Stark shift of 1,1-dichloropropane at 3 kV/cm

Treat 1,1-dichloropropane (SMILES CCC(Cl)Cl), with the dihedral H–C–C–C near 180°, as a rigid rotor with principal axes a, b and c, ignoring nuclear spin and any torsion or inversion (whose tunnelling can average away a component of a real dipole). Its calculated dipole (B3LYP/def2-SVPD) is 1.71 D along the b axis and 1.36 D along the c axis. With no angular momentum about the field, a state is a function of the field's direction n = (x, y, z) in the frame (a, b, c). In GHz, with its rounded rotational constants, a coupling of 0.5034 per D·kV/cm and L = −i n×∇ on the unit sphere,

H = 3 L_x² + 2.74 L_y² + 1.69 L_z² − 2.58y − 2.05z.

Bound its lowest eigenvalue E, and how well 3 kV/cm orients the dipole. All claims are about this model, not about experiment.

Bounds, including derived ones and any figure marked "at least", are rounded outwards (lower ones down, upper ones up), and the field term's minimum is rounded down. Gaps and percentages come from the printed bounds.

The field term alone gives E ≥ −3.29529. To use the kinetic energy, take Barta's bound E ≥ min Hψ/ψ with ψ = exp(k·n). The linear part of this local energy is (4.69k_y − 2.58)y + (5.74k_z − 2.05)z, when k_x = 0, and the rest is −3(n×k)_x² − 2.74(n×k)_y² − 1.69(n×k)_z². Cancelling the linear part, with k ≈ (0, 0.55, 0.357), proves E ≥ −1.291. The better choice k = (0, 0.42, 0.285) has

Hψ/ψ ≈ −0.6102y − 0.4141z − 0.5207x² − 0.2437y² + 0.7182yz − 0.5292z².

Add 0.773(x² + y² + z² − 1), which is zero, and complete the squares:

0.2523x² + 0.5293(y + 0.6784z − 0.5764)² + 0.0001825(z − 0.3657)² − 0.9489.

Done in exact fractions, this gives E ≥ −0.949.

From above, k = (0, 0.5, 0.33) has |⟨n⟩| = coth 2|k| − 1/(2|k|) = 0.365735, with |k| = 0.599083, and energy (0.365735/0.599083)(2.345·0.5² + 2.87·0.33² − 2.58·0.5 − 2.05·0.33). Hence E ≤ −0.6518.

For a convergent ladder, keep the spherical harmonics up to J, and within the rest replace the field term by its minimum, about −3.29529. That lowers H and leaves only shell J + 1 coupled; higher shells lie above 1.69(J + 2)(J + 3) − 3.29529. At J = 0 the coupled levels solve E = −2.58²/[3(1.395 − E)] − 2.05²/[3(2.445 − E)], the rest of shell 1 lies at 1.135, and the bound is the least of all these.

J | lower | Ritz (upper) | gap/|E| | time
0 | −1.3 | 0 | 198% | 5 ms
1 | −0.662 | −0.636 | 4.0% | 5 ms
2 | −0.65571 | −0.65557 | 0.021% | 6 ms
3 | −0.65569338 | −0.65569311 | 4.1×10⁻⁵% | 6 ms
4 | −0.65569336 | −0.65569335 | 1.5×10⁻⁶% | 7 ms

So the exponentials miss E by 45% from below and 0.59% from above, and the ladder passes them at J = 1 and J = 2. Second-order perturbation theory, −(2.58²/4.69 + 2.05²/5.74)/3 = −0.7171, is too low by at least 0.061. Harmonic libration about the field, with quanta 3.717 and 4.447, gives half their sum less 3.29529, or 0.7867, too high by at least 1.4. Taken alone, the dipole along b gives [−0.44310, −0.44309] and the dipole along c gives [−0.23693, −0.23692]; their sum is too low by at least 0.024.

E is concave in the field, and its slope against the relative field is −√(2.58² + 2.05²)⟨cos⟩, for the angle between dipole and field. At 2.97 and 3.03 kV/cm it is at least −0.64364 and −0.667835, against at most −0.655693 midway. So (−0.64364 + 0.655693)/0.01 ≤ √(2.58² + 2.05²)⟨cos⟩ ≤ (−0.655693 + 0.667835)/0.01, and for 1,1-dichloropropane ⟨cos⟩ lies in [0.3657, 0.3685]. The last Ritz state has ⟨n⟩ = (0, 0.308, 0.203), uncertified, for a dipole along (0, 0.783, 0.622). The next eigenvalue of this H, 4.43 above E without a field, lies in [4.193513, 4.193514] by the last row's matrices, which is 4.84920 to 4.84921 above it.

Gaps and ratios use the printed bounds unless stated. Intermediate decimals and uncertified values are each rounded from full precision, but the libration estimate uses the printed ones. The comparisons with E use the table's best bounds, which are tighter than the worked exponentials'.